Where the heavier nuclei go in HeH₅⁶⁺ as a piece of the simple cubic lattice

Sites 1–6 are fixed at (0,0,1), (0,1,1), (1,1,1), (2,1,1), (3,1,0) and (3,1,1), in units of 0.9. Arrangement I has He on 1; II has He on 2; III has He on 3. The other sites hold protons. An electron in ℝ³ has H = −½Δ − Σ Zᵢ/rᵢ in atomic units, Zᵢ being the 6 charges and rᵢ its distances to them. How do I, II and III rank by the ground energy E, and by E + U with the nuclear repulsion U?

Bounds are rounded outwards (lower ones down, upper ones up). Differences and the percentage come from the printed bounds.

First, each one's point group, its repulsion, and the upper bound from an atomic orbital exp(−Zᵢrᵢ) on the best site:
I (C₁): U = 6/0.9 + 3/√1.62 + 2/1.8 + 3/√4.05 + 1/2.7 + 3/√8.1 + 2/√8.91 is in [13.7200, 13.7201]. Site 1 feels the potential 1/0.9 + 1/1.27 + 1/2.01 + 1/2.85 + 1/2.98 ≈ 3.08, and gives E ≤ −4.97.
II (C₁): U = 7/0.9 + 2/√1.62 + 3/1.8 + 2/√4.05 + 2/2.7 + 3/√8.1 + 1/√8.91 is in [14.1394, 14.1395]. Site 2 feels the potential 2/0.9 + 1/1.8 + 1/2.7 + 1/2.85 ≈ 3.50, and gives E ≤ −5.32.
III (C₁): U = 7/0.9 + 3/√1.62 + 3/1.8 + 3/√4.05 + 1/2.7 + 2/√8.1 + 1/√8.91 is in [14.7002, 14.7003]. Site 3 feels the potential 2/0.9 + 1/1.27 + 1/1.8 + 1/2.01 ≈ 4.06, and gives E ≤ −5.87.

By Lieb's monotonicity theorem, E can't fall if none of the 15 distances shrinks. No matching of equal nuclei does that for any two of I, II and III.

Write E = −k²/2. Relative to −½Δ + k²/2, each k/rᵢ has the eigenvalue 1/n on the nth shell of Sturmians (hydrogen orbitals with exponent k) about its site. Raising these to 1/(N+1) past shell N can only strengthen the attraction, and dropping them only weaken it, so finite matrices enclose E (Birman–Schwinger). The table has these enclosures, and how many of the 3 pairs they order.
N | I | II | III | by E | by E+U | time
2 | [−7.05, −3.86] | [−7.22, −4.07] | [−7.25, −4.24] | 0 | 0 | 60 ms
4 | [−5.71, −4.91] | [−5.97, −5.11] | [−6.21, −5.59] | 0 | 0 | 0.1 s
6 | [−5.50, −5.26] | [−5.76, −5.50] | [−6.09, −5.93] | 2 | 1 | 0.4 s
8 | [−5.449, −5.360] | [−5.709, −5.610] | [−6.055, −5.994] | 3 | 3 | 2.4 s

With the best bounds above, the differences in E are II − III in [0.28, 0.45] and I − II in [0.16, 0.35]. So III < II < I. The widest enclosure is 18% of the least difference between III and I, 0.545. The differences in E + U are II − I in [0.07, 0.26] and III − II in [0.11, 0.28]. So I < II < III.